The one-dimensional soft-Coulomb model of H₃

Three electrons on a continuous line repel by w(r) = 1/√(r² + 0.5625), in atomic units. Fixed nuclei of charges 1, 1 and 1 at x = −3.25, −0.75 and 3.25 attract each with v(x) = −1/√((x + 3.25)² + 0.5625) − 1/√((x + 0.75)² + 0.5625) − 1/√((x − 3.25)² + 0.5625). E is the lowest doublet, and E′ the second doublet. Nuclear repulsion is not included.

Bounds, including those on v, orbital energies and Onsager's cost, are rounded outwards (lower ones down, upper ones up). Gaps come from the printed numbers.

Cutting the line at ±12 with Neumann conditions can only lower E, and v ≥ −0.269 outside. With one, two or three electrons out there, their repulsion dropped and the rest bounded as below, the energy is at least −2.672 − 0.269 = −2.941, −1.603 − 2 × 0.269 = −2.141 or −3 × 0.269 = −0.807. So a lower bound for |x| < 12 holds on the whole line, up to −2.941.

At the nuclei, v(−3.25) = −4/3 − 1/√6.8125 − 1/√42.8125 = −1.869, v(−0.75) = −1/√6.8125 − 4/3 − 1/√16.5625 = −1.962 and v(3.25) = −1/√42.8125 − 1/√16.5625 − 4/3 = −1.732. Inside the cuts, orbitals 1 to 4 have energies of at least −1.603, −1.314, −1.215, −0.789. Dropping w gives E ≥ −2 × 1.603 − 1.314 = −4.520.

Onsager: w is positive definite, so the three electrons with countercharges 0.8, 0.8 and 0.8 at −3.25, −0.75 and 3.25 have energy ≥ 0, self-terms included. In place of their repulsion, v becomes −0.2/√((x + 3.25)² + 0.5625) − 0.2/√((x + 0.75)² + 0.5625) − 0.2/√((x − 3.25)² + 0.5625), at a cost of ½(3 + 0.8² + 0.8² + 0.8²)w(0) + 0.64w(2.5) + 0.64w(4) + 0.64w(6.5) ≤ 3.781. The new levels inside the cuts give E ≥ −2 × 0.283 − 0.186 − 3.781 = −4.533, worse than dropping w.

A preliminary trial state gives E ≤ −3.38. Bazley's inequality w ≥ P[P(w + c)⁻¹P]⁻¹P − c holds for any projection P and shift c > 0. If P keeps the orbital products with energy under the cutoff −3.38 + 3c, all others stay at or above −3.38, and a finite matrix gives the bound. Projected singly, the pairs in the orbitals (1,1,2), even or odd under exchange, would trade means for harmonic means:
pair | number | ⟨w⟩ | 1/⟨1/(w + 0.02)⟩ − 0.02
(1,1) even | 1 | 0.761 | 0.601
(1,2) odd | 1.5 | 0.430 − 0.107 ≈ 0.323 | 0.265
(1,2) even | 0.5 | 0.430 + 0.107 ≈ 0.537 | 0.344
First order is about −4.520 + 0.761 + 1.5 × 0.323 + 0.5 × 0.537 ≈ −3.006. The cutoff −3.32 keeps 25 doublets and gives −3.405. The best trial state's main configurations in the first eight orbitals have these uncertified weights.
orbitals | energy | in that matrix's lowest state | in the best trial state
(1,1,2) | −2 × 1.603 − 1.314 = −4.520 | 0.4994 | 0.4816
(1,1,3) | −2 × 1.603 − 1.215 = −4.421 | 0.3037 | 0.2904
(1,2,3) | −1.603 − 1.314 − 1.215 = −4.132 | 0.0493 | 0.0587
(2,3,3) | −1.314 − 2 × 1.215 = −3.744 | 0.0375 | 0.0414
(2,2,3) | −2 × 1.314 − 1.215 = −3.843 | 0.0365 | 0.0404
(1,1,4) | −2 × 1.603 − 0.789 = −3.995 | 0.0227 | 0.0240
(1,3,4) | −1.603 − 1.215 − 0.789 = −3.607 | 0.0114 | 0.0159
all others | – | 0.0395 | 0.0476

Rayleigh–Ritz with walls at ±12 gives upper bounds, and gaps are relative to w's effect, 1.13.
c | cutoff | Neumann states | lower | upper | gap | time
0.02 | −3.32 | 25 | −3.405 | −3.376 | 2.6% | 30 ms
0.2 | −2.78 | 73 | −3.3946 | −3.3873 | 0.65% | 40 ms
0.5 | −1.88 | 239 | −3.3918 | −3.3893 | 0.22% | 60 ms
1 | −0.38 | 842 | −3.39061 | −3.38989 | 0.064% | 0.29 s
With fewer states, Neumann cuts at ±5 give −3.497 inside but only −3.605 outside, and walls there give −3.270. Neumann cuts at ±7 give −3.394 inside and −3.191 outside, and walls there give −3.387. Altogether −3.39061 ≤ E ≤ −3.38989.

The same method encloses the other state.
state | bound without w (inside the cuts) | main orbitals and weight | lower | upper | minus E
second doublet | −4.421 | (1,2,2), 45% | −3.28782 | −3.28719 | [0.10207, 0.10342]

Moving the three nuclei gives:
spacings | nuclear repulsion | that plus E | E′ − E
1.5, 3 | w(1.5) + w(3) + w(4.5) = 1.1389 | [−2.6987, −2.6964] | [0.2698, 0.2758]
2, 3.5 | w(2) + w(3.5) + w(5.5) = 0.9277 | [−2.6578, −2.6551] | [0.1783, 0.1832]
2.5, 4 | w(2.5) + w(4) + w(6.5) = 0.781681 | [−2.60893, −2.60820] | [0.10207, 0.10342]
3, 4.5 | w(3) + w(4.5) + w(7.5) = 0.6753 | [−2.57564, −2.57502] | [0.05043, 0.05175]
4, 5.5 | w(4) + w(5.5) + w(9.5) = 0.5308 | [−2.55007, −2.54990] | [0.00926, 0.00979]
The total rises at each step outwards.